The low levels of LiHe₂H₃⁹⁺ as an evenly spaced chain

Nuclei 1–6, of charges 1, 2, 1, 1, 3, 2, are fixed on the z axis at 0, 0.5, 1, 1.5, 2 and 2.5. An electron in ℝ³, at distances r₁, …, r₆ from them, has H = −½Δ − 1/r₁ − 2/r₂ − 1/r₃ − 1/r₄ − 3/r₅ − 2/r₆ in atomic units. Which levels lie below −4.5, and in what order?

Bounds are rounded outwards (lower ones down, upper ones up). Gaps come from the printed bounds.

The point group is C∞v, and no two sites are equivalent. Sectors with axial angular momentum 0, 1, 2 are σ, π, δ; π is 2-fold. The second level of σ is called 2σ. One s orbital on each of the 6 sites spans 6×σ, and the 18 p orbitals span 6×σ and 6×π.

The table gives the distances Rᵢⱼ and, from their unrounded values, the potential of the other charges Zⱼ and ⟨H⟩ (rounded up) in each nucleus's own 1s orbital.
site | to 1 | to 2 | to 3 | to 4 | to 5 | to 6 | Σ Zⱼ/Rᵢⱼ | 1s energy
1 | 0 | 0.5 | 1 | 1.5 | 2 | 2.5 | 7.97 | −5.80
2 | 0.5 | 0 | 0.5 | 1 | 1.5 | 2 | 8.00 | −8.84
3 | 1 | 0.5 | 0 | 0.5 | 1 | 1.5 | 11.3 | −7.27
4 | 1.5 | 1 | 0.5 | 0 | 0.5 | 1 | 12.7 | −7.58
5 | 2 | 1.5 | 1 | 0.5 | 0 | 0.5 | 8.83 | −12.5
6 | 2.5 | 2 | 1.5 | 1 | 0.5 | 0 | 9.07 | −9.37

By Birman–Schwinger, the levels below −(3)²/2 are as many as the eigenvalues above 3 of Σ ZᵢPᵢₙ/n, where Zᵢ is site i's charge and Pᵢₙ projects on its shell n of Sturmians (hydrogen orbitals with exponent 3) in the inner product of −½Δ + 4.5. Past shell N, replacing 1/n by 0 can only lower that count, and by 1/(N+1) only raise it. The larger count is finite once 10/(N+1) < 3, from N = 3 on. Interval arithmetic gives these numbers of levels in each sector, and of states in all:
N | σ | π | others | states | time
2 | ≥2 | ≥0 | ≥0 | ≥2 | 20 ms
3 | 3–8 | 1–3 | 0 | 5–14 | 60 ms
4 | 4–7 | 1–2 | 0 | 6–11 | 60 ms
6 | 5 | 2 | 0 | 9 | 90 ms
Once angular momentum 3 has no level, the centrifugal term empties all higher ones. So exactly 9 states, not counting spin, lie below −4.5.

Moving the exponent from 3 until a count changes encloses each level E.
level | N=4 (0.4 s) | N=8 (0.6 s) | N=18 (8.0 s) | functions | last gap/(−E)
1σ | [−13.8, −11.5] | [−13.08, −12.78] | [−13.000, −12.974] | 1026 | 0.2%
2σ | [−10.2, −8.6] | [−9.77, −9.62] | [−9.728, −9.716] | 1026 | 0.1%
3σ | [−8.39, −5.78] | [−7.70, −7.42] | [−7.626, −7.607] | 1026 | 0.2%
4σ | [−6.71, −4.57] | [−5.86, −5.49] | [−5.737, −5.705] | 1026 | 0.6%
5σ | [−5.43, −3.60] | [−4.99, −4.84] | [−4.9464, −4.9380] | 1026 | 0.2%
1π | [−6.71, −5.91] | [−6.521, −6.468] | [−6.5100, −6.5082] | 918 | 0.03%
2π | [−5.27, −3.90] | [−4.991, −4.915] | [−4.9749, −4.9727] | 918 | 0.04%
Of 10 pairs of levels in different sectors, these columns order 6, 9 and 10. N = 18 proves 1σ < 2σ < 3σ < 1π < 4σ < 2π < 5σ.

The first excitation, to 2σ, costs between 3.24 and 3.29.

With all lengths times 0.5, N = 18 gives 1σ in [−19.0440, −19.0348], 2σ in [−13.4330, −13.4241], 3σ in [−8.0080, −8.0013], 1π in [−8.72991, −8.72928], 4σ in [−6.571, −6.559], 2π in [−5.60095, −5.59999] and 5σ in [−5.5898, −5.5824]. So on the way 3σ crosses 1π.